Slowest relaxation of exchange of single quanta between equally spaced levels

N particles react by
A + C ⇌ 2B, k = 4 forward, 1 back
A + D ⇌ B + C, k = 2 forward, 2 back
A + E ⇌ B + D, k = 4 forward, 3 back
B + D ⇌ 2C, k = 2 forward, 8 back
B + E ⇌ C + D, k = 2 forward, 6 back
C + E ⇌ 2D, k = 4 forward, 3 back
at rates k·nn′/N, or k·n(n − 1)/N for like reactants. Bound the master equation's least nonzero decay rate Δ, over all compositions, as N → ∞.

All bounds are rounded outwards (lower ones down, upper ones up). The percentage width comes from the printed bounds.

Write dp/dt = −Hp/N. Detailed balance holds at A:B:C:D:E = 1:2:1:2:3, so H is similar to a sum of positive terms hᵢⱼ, one for each pair of particles. It conserves n(B) + 2n(C) + 3n(D) + 4n(E). Two particles: H = [[4,−2], [−4,2]] on AC,BB; H = [[2,−2], [−2,2]] on AD,BC; H = [[4,−3,0], [−4,5,−16], [0,−2,16]] on AE,BD,CC; H = [[2,−6], [−2,6]] on BE,CD; H = [[4,−6], [−4,6]] on CE,DD; and H = 0 on any other pair. So a pair term has norm at most 18.521.

Upper bounds. The fractions obey a′ = −4ac − 2ad − 4ae + b² + 2bc + 3bd, b′ = 8ac + 2ad + 4ae − 2b² − 2bc − 5bd − 2be + 8c² + 6cd, c′ = −4ac + 2ad + b² − 2bc + 4bd + 2be − 16c² − 6cd − 4ce + 3d², d′ = −2ad + 4ae + 2bc − 5bd + 2be + 8c² − 6cd + 8ce − 6d², e′ = −4ae + 3bd − 2be + 6cd − 4ce + 3d². Near an equilibrium, linear observables are eigenfunctions up to an error of order 1/√N, so each nonzero eigenvalue x of the linearized dynamics is at least Δ. Among the species present, its matrix is minus the Jacobian. For absent species it is instead minus the rate matrix of one such particle in that background, which counts as lost when a reaction leaves two of them. A search for equilibria with low x gave these examples. By composition A:B:C:D:E,
1:0:0:0:0 has [[0,0,0,0,0], [0,0,0,0,0], [0,0,4,0,0], [0,0,0,2,0], [0,0,0,0,4]], x²(x − 2)(x − 4)² = 0, so Δ ≤ 2.
0:0:0:0:1 has [[4,0,0,0,0], [0,2,0,0,0], [0,0,4,0,0], [0,0,0,0,0], [0,0,0,0,0]], x²(x − 2)(x − 4)² = 0, so Δ ≤ 2.
432:144:12:4:1 has [[60,−324,1440,432,1728], [−108,622,−3384,−216,−1440], [40,−282,2428,−1392,−240], [4,−6,−464,1704,−2112], [4,−10,−20,−528,2064]]/593, so Δ ≤ 1.498.
1:2:1:2:3 has [[20,−12,0,−4,4], [−24,26,−32,2,0], [0,−16,64,−16,0], [−8,2,−32,42,−16], [12,0,0,−24,12]]/9, x²(243x³ − 4428x² + 24384x − 41984) = 0, so Δ ≤ 3.749.
1:4:4:16:48 has [[240,−64,−4,−10,4], [−256,200,−160,−6,4], [−16,−160,428,−90,8], [−160,−24,−360,238,−44], [192,48,96,−132,28]]/73, x²(389017x³ − 6043086x² + 28480512x − 41585632) = 0, so Δ ≤ 3.011.

Lower bounds. H² sums products of pair terms that coincide (≥ 0), share one particle (T) or are disjoint (R ≥ 0). If T + tR ≥ κH for n particles and some fixed t, averaging over the n-subsets of N particles gives T + tR(n − 3)/(N − 3) ≥ κH(N − 2)/(n − 2). For large N the left side is at most H², so Δ ≥ κ/(n − 2). For n = 3, κ is the least generalized eigenvalue away from the zero mode. On the classes of connected states on which H acts, leaving out repeated spectra:
AAC,ABB: H = [[8,−2], [−8,2]], T = [[32,−8], [−32,8]], κ = 4
AAD,ABC,BBB: H = [[4,−2,0], [−4,6,−6], [0,−4,6]], T = [[8,−12,12], [−24,36,−36], [16,−24,24]], κ(κ − 6) = 0, κ = 0
AAE,ABD,ACC,BBC: H = [[8,−3,0,0], [−8,7,−16,−4], [0,−2,24,−2], [0,−2,−8,6]], T = [[32,−18,0,12], [−48,36,−128,−4], [0,−16,288,−40], [16,−2,−160,32]], 2κ³ − 37κ² + 151κ − 68 = 0, κ = 0.5130
ABE,ACD,BBD,BCC: H = [[6,−6,−6,0], [−2,12,−2,−4], [−4,−4,12,−16], [0,−2,−4,20]], T = [[28,−36,−42,72], [−12,92,−8,−80], [−28,−16,90,−160], [12,−40,−40,168]], 36κ³ − 731κ² + 4510κ − 8132 = 0, κ = 3.206
ACE,ADD,BBE,BCD,CCC: H = [[12,−6,−2,−3,0], [−4,10,0,−2,0], [−4,0,6,−6,0], [−4,−4,−4,13,−48], [0,0,0,−2,48]], T = [[96,−60,−12,−24,0], [−40,56,16,−26,96], [−24,48,24,−54,288], [−32,−52,−36,184,−1920], [0,8,8,−80,1536]], 31κ⁴ − 1528κ³ + 19272κ² − 78528κ + 50688 = 0, κ = 0.7888
ADE,BCE,BDD,CCD: H = [[6,−2,−6,0], [−2,8,−6,−12], [−4,−4,16,−16], [0,−2,−4,28]], T = [[28,4,−66,72], [4,52,−24,−240], [−44,−16,170,−320], [12,−40,−80,488]], 34κ³ − 971κ² + 7146κ − 11436 = 0, κ = 2.216
AEE,BDE,CCE,CDD: H = [[8,−3,0,0], [−8,7,−16,−12], [0,−2,24,−6], [0,−2,−8,18]], T = [[32,−18,0,36], [−48,44,−64,−108], [0,−8,288,−168], [16,−18,−224,240]], 2κ³ − 51κ² + 327κ − 548 = 0, κ = 2.674
BEE,CDE,DDD: H = [[4,−6,0], [−4,10,−18], [0,−4,18]], T = [[8,−36,108], [−24,108,−324], [16,−72,216]], κ(κ − 14) = 0, κ = 0
That proves nothing.
For n = 4, t = 1, κ is the least generalized eigenvalue away from the zero mode. On the worst classes of connected states on which H acts, leaving out repeated spectra:
AAAD,AABC,ABBB: H = [[6,−2,0], [−6,10,−6], [0,−8,6]], T + R = [[24,−24,12], [−72,104,−60], [48,−80,48]], κ² − 12κ + 16 = 0, κ = 6 − 2√5
AAAE,AABD,AACC,ABBC,BBBB: H = [[12,−3,0,0,0], [−12,9,−16,−4,0], [0,−2,32,−2,0], [0,−4,−16,10,−12], [0,0,0,−4,12]], T + R = [[96,−36,0,12,0], [−144,80,−256,−28,48], [0,−32,704,−64,24], [48,−28,−512,144,−192], [0,16,64,−64,120]], 5κ⁴ − 222κ³ + 3056κ² − 14080κ + 9088 = 0, κ = 0.7658
BEEE,CDEE,DDDE: H = [[6,−6,0], [−6,14,−18], [0,−8,18]], T + R = [[24,−72,108], [−72,248,−396], [48,−176,288]], κ² − 20κ + 16 = 0, κ = 10 − 2√21
So Δ ≥ 0.382.

Lower bounds on Δ as n grows. Knabe's version uses only the n-particle gap ε and the pair term's norm, and the other columns are κ/(n − 2):
n | largest matrix | gap ε of H ≥ | Knabe (ε − 18.521)/(n − 2) | t = 0 | t = 1 | t = 100 | seconds
3 | 5 | 4.535 | none | none | none | none | 0.03
4 | 8 | 6 | none | 0.372 | 0.382 | 0.409 | 0.1
5 | 12 | 7.161 | none | 0.605 | 0.605 | 0.607 | 0.1
7 | 24 | 9.887 | none | 0.888 | 0.927 | 0.947 | 0.2
10 | 55 | 14.14 | none | 1.06 | 1.08 | 1.11 | 0.5
15 | 150 | 21.53 | 0.231 | 1.18 | 1.23 | 1.25 | 2

So 1.25 ≤ Δ ≤ 1.498, a width of 17% of the upper bound. A worst state (uncertified) at n = 15, t = 100 has mean composition 73:21:1:3:2%, against 73:24:2:1:<1% for the best equilibrium above.